A donor in a square quantum well in a strong magnetic field

A unit charge sits at the origin, and the electron is kept to −1 < z < 1 by hard walls, with no image forces. In effective atomic units the nonrelativistic electron has H = ½(p + A)² − 500 − 1/r, with A = 500(−y, x, 0), so B = 1000, and the lowest Landau level is at 0. In the 3D continuum, enclose E, the lowest level with L_z = −1.

Bounds, including those on constants and percentages, are rounded outwards (lower ones down, upper ones up), as are the least and greatest depths. Gaps and percentages come from the printed numbers.

Binding is measured from the empty well's lowest level, (1/8)π² ≈ 1.233701.

The Landau level n costs 1000n. Let Vₙ(z) be the attraction's element between levels 0 and n. A unit charge at the origin has V₀ = √500·[(1 − 2ζ²)g + 2ζ]/2, with ζ = √500·|z| and g = √π exp(ζ²) erfc ζ. That peaks at ½√(500π) ≤ 19.9, where (Vₙ/V₀)² = 1/8, 3/64 and 25/1024 for n = 1, 2, 3, and falls as 1/|z| − 0.002/|z|³. On n ≥ 1, a computed matrix norm gives 1/r ≤ 0.73n√B, so the attraction and E use at most 0.73/√1000 + 1.2338/1000 ≤ 0.025 of those levels' cost. Completing the square on them puts E between the lowest levels of the 1D wells V₀ and
  W = V₀ + Y/0.975,  Y = Σ Vₙχₙ over all n ≥ 1.
Freezing z gives χₙ = Vₙ/(1000n), and Schur's test allows the smoothed χₙ = (1000n + ½p_z²)⁻¹Vₙ, taken on the whole line. The table's Y is summed from unrounded Vₙ.
z | axial attraction | V₀ | V₁ | V₂ | frozen Y | smoothed Y
0 | ∞ | 19.8 | 7.01 | 4.3 | 0.066 | 0.048
0.015 | 66.7 | 18.4 | 5.74 | 3.1 | 0.040 | 0.034
0.03 | 33.3 | 16.1 | 4.01 | 1.8 | 0.018 | 0.018
0.06 | 16.7 | 12.0 | 1.87 | 0.58 | 0.0037 | 0.0045
0.12 | 8.33 | 7.43 | 0.509 | 0.078 | 2.6e-4 | 3.4e-4
0.3 | 3.33 | 3.26 | 0.0477 | 0.0017 | 2.3e-6 | 2.4e-6

The nodes of u″ = −q²u, q² = 2(depth + ε), count the levels below ε. Take ε = −6.4 with the frozen W's greatest depth in each step, and ε = −4.7 with V₀'s least. Start from u′(0) = 0, by symmetry, and carry q and u′/u unrounded.
z | greatest | q | final u′/u | least | q | final u′/u
0 to 0.02 | 19.9 | 5.20 | −0.542 | 17.6 | 5.08 | −0.518
0.02 to 0.03 | 17.7 | 4.75 | −0.772 | 16 | 4.75 | −0.748
0.03 to 0.05 | 16.1 | 4.40 | −1.18 | 13.1 | 4.10 | −1.10
0.05 to 0.07 | 13.3 | 3.71 | −1.49 | 10.9 | 3.52 | −1.38
0.07 to 0.09 | 11 | 3.03 | −1.73 | 9.23 | 3.01 | −1.61
0.09 to 0.12 | 9.27 | 2.40 | −2.00 | 7.41 | 2.33 | −1.86
0.12 to 0.16 | 7.44 | 1.44 | −2.27 | 5.82 | 1.50 | −2.10
0.16 to 0.2 | 5.85 | 1.05i | −2.45 | 4.76 | 0.346 | −2.30
0.2 to 0.27 | 4.78 | 1.80i | −2.68 | 3.6 | 1.48i | −2.56
0.27 to 0.4 | 3.62 | 2.36i | −2.98 | 2.46 | 2.12i | −2.95
0.4 to 1 | 2.48 | 2.80i | −63.4 | 0.997 | 2.72i | 86.2 (after a node)
With 0 and 1 nodes in z > 0, −6.4 ≤ E ≤ −4.7.

With fine steps, and χ₁ to χ_N smoothed and used in the trial f(z)(|0⟩ + Σχₙ|n⟩):
N | lower | upper | gap/binding | seconds
0 | −5.5740 | −5.5672 | 0.10% | 0.2
1 | −5.5734 | −5.5716 | 0.026% | 0.2
3 | −5.57324 | −5.57245 | 0.012% | 0.2
10 | −5.57322 | −5.57260 | 0.0091% | 0.2
40 | −5.57322 | −5.57261 | 0.0090% | 0.2
Relative gaps use the electron's binding energy at the best upper bound, 6.806311. The adiabatic approximation, which keeps V₀ alone, has its level between −5.56759 and −5.56722. So the fine steps account for a gap of at most 0.0055%, and that approximation misses between 0.073% and 0.089% of the binding.

The adiabatic state has ⟨V₀⟩ ≈ 7.96 and √⟨z²⟩ ≈ 0.244 (uncertified), and rms distance from the axis √(4/1000) ≈ 0.0632.

Varying the lower wall's z at fixed width:
lower wall's z | lower | upper
0 | −0.09483 | −0.09470
−0.25 | −2.67769 | −2.67719
−0.5 | −4.95462 | −4.95400
−0.75 | −5.48230 | −5.48169
−1 | −5.57322 | −5.57261